Casimir bounds for Mn₇ as a vertex-sharing double cubane

Sites 1, 2, 3, 5, 6, 7 are Mn²⁺ (s = 5/2); site 4 is Mn³⁺ (s = 2). H = Σ J Sᵢ·Sⱼ over 12 bonds (model values, cm⁻¹):
J = 2 on 1–2, 1–3, 1–4, 2–3, 2–4, 3–4, 4–5, 4–6, 4–7, 5–6, 5–7, 6–7
Bound E₀, the lowest of its 233,280 energies, by splitting H into solvable pieces.

Bounds are rounded outwards (lower ones down, upper ones up). Gaps, the slack and its shares come from the printed numbers.

If H is a sum of pieces, E₀ is at least the sum of their lowest eigenvalues. S(A) sums the spins on the sites A, so S(A)² = Σ s(s+1) + 2Σ Sᵢ·Sⱼ. Two such spins of sizes a and b, coupled to c (written a ⊗ b → c), have S(A)·S(B) = [c(c+1) − a(a+1) − b(b+1)]/2. Images are under the 72 symmetries generated by (2 3), (6 7), (5 6), (1 2) and (1 5)(2 6)(3 7).

Minimizing each bond, E₀ ≥ −6×2×(5/2)×(5/2 + 1) − 6×2×2×(5/2 + 1) = −189. That would need S₄·S(1,2,3,5,6,7) = −6×7 = −42, below its minimum −32.

A star is a site with some of its neighbours. A linear program shares the couplings among stars:
  S₄·S(1,2,3,5,6,7) ≥ −2×(15 + 1) = −32
  S₁·S(2,3,4) ≥ −(5/2)×(7 + 1) = −20; likewise S₂·S(1,3,4), S₃·S(1,2,4), S₅·S(4,6,7), S₆·S(4,5,7) and S₇·S(4,5,6)
Pairs in several pieces get their full J: 2×1 = 2 on 1–2, 1–4 (and pairs equivalent by symmetry). So E₀ ≥ −32 − 6×20 = −152. No weights do better: ⟨Sᵢ·Sⱼ⟩ = −22/3 on 1–2, 1–3, 2–3, 5–6, 5–7, 6–7; −16/3 on 1–4, 2–4, 3–4, 4–5, 4–6, 4–7 obeys all such inequalities at this energy. But it makes S(1,2,3,4)² = 32.25 + 2×(−3×22/3 − 3×16/3) = −43.75, below its minimum 0.75.

Adding triangles and tetrahedra:
  S(1,2,3,4)² ≥ (1/2)×(3/2) = 0.75; likewise S(4,5,6,7)²
Subtract the squares' s(s+1) terms, 6×8.75 + 2×6 = 64.5. So E₀ ≥ 2×0.75 − 64.5 = −63. Bicliques such as S(1,2)·S(3,4) gain nothing.

S(A)², S(B)² and S(A)·S(B) commute, so mixed pieces are solvable too, bonded or not:
  2 S₄·S(1,2,3,5,6,7) + (9/17) S(1,2,3,5,6,7)² is least at 2 ⊗ 3 → 1: 2×(−8) + (9/17)×12 = −164/17
  −(18/17) S(1,2,3)·S(5,6,7) + (8/17) S(1,2,3)² + (8/17) S(5,6,7)² is least at 15/2 ⊗ 15/2 → 15: −(18/17)×(225/4) + (8/17)×(255/4) + (8/17)×(255/4) = 15/34
Pairs in several pieces get their full J: 18/17 + 16/17 = 2 on 1–2; 18/17 − 18/17 = 0 on 1–5. Subtract the squares' s(s+1) terms, 6×(35/4) = 105/2. So E₀ ≥ −164/17 + 15/34 − 105/2 = −1049/17.

Any state's mean energy bounds E₀ from above. A collinear state with 2, 4, 5 down frustrates 1–3, 2–4, 4–5, 6–7 and gives −4×12.5 − 4×10 + 2×10 + 2×12.5 = −45. In a coupled state Sᵢ acts as gᵢS(A) (projection theorem), with g = 1 at first. Joining A to B adds the energy K times the product S(A)·S(B), where K = Σ J gᵢgⱼ over the bonds between them:
  S₆ with S₇, 5/2 ⊗ 5/2 → 1: product (2 − 8.75 − 8.75)/2 = −7.75, K = 2, energy −15.5; g scales by 1/2 and 1/2.
  S₂ with S₃, 5/2 ⊗ 5/2 → 1: product (2 − 8.75 − 8.75)/2 = −7.75, K = 2, energy −15.5; g scales by 1/2 and 1/2.
  S₁ with S(2,3), 5/2 ⊗ 1 → 3/2: product (3.75 − 8.75 − 2)/2 = −3.5, K = 2×2×(1/2) = 2, energy −7; g scales by (8.75 − 3.5)/3.75 = 7/5 and −2/5.
  S₅ with S(6,7), 5/2 ⊗ 1 → 3/2: product (3.75 − 8.75 − 2)/2 = −3.5, K = 2×2×(1/2) = 2, energy −7; g scales by (8.75 − 3.5)/3.75 = 7/5 and −2/5.
  S(1,2,3) with S(5,6,7), 3/2 ⊗ 3/2 → 3: product (12 − 3.75 − 3.75)/2 = 2.25, K = 0, energy 0; g scales by 1/2 and 1/2.
  S(1,2,3,5,6,7) with S₄, 3 ⊗ 2 → 1: product (2 − 12 − 6)/2 = −8, K = 2×2×(7/10) + 4×2×(−1/10) = 2, energy −16.
So E₀ ≤ −2×15.5 − 2×7 − 16 = −61, with S = 1.

method | certified E₀ | relative gap to −61.000
12 bonds | ≥ −189.000 | 210%
+ 81 stars | ≥ −152.000 | 149%
+ 10 triangles and tetrahedra | ≥ −63.000 | 3.3%
+ 6 bicliques | ≥ −63.000 | 3.3%
2 pieces as above | ≥ −61.706 | 1.2%
SDP, ⟨O†O⟩ ≥ 0 for O linear in the spins (3 moments, <0.1 s) | ≥ −64.501 | 5.7%
SDP, O quadratic (19 moments, <0.1 s) | ≥ −61.178 | 0.29%
collinear | ≤ −45.000 | 26%
coupled | ≤ −61.000 | 0
matrix-product state (12 multiplets kept, S = 1, 1 s) | ≤ −60.9999 | <0.001%

Uncertified ⟨Sᵢ·Sⱼ⟩, averaged over images, in the matrix-product state (coupled state in brackets): −3.75 (−3.75) on 1–2, −1.33 (−1.33) on 1–4. The last split's slack, −61 + 61.706 = 0.706, divides among its pieces by how far their means in that state (from unrounded correlations) exceed their minima:
piece | mean | minimum | share with images
−(18/17) S(1,2,3)·S(5,6,7) + (8/17) S(1,2,3)² + (8/17) S(5,6,7)² | 1.147 | 15/34 | 100%
2 S₄·S(1,2,3,5,6,7) + (9/17) S(1,2,3,5,6,7)² | −164/17 | −164/17 | 0%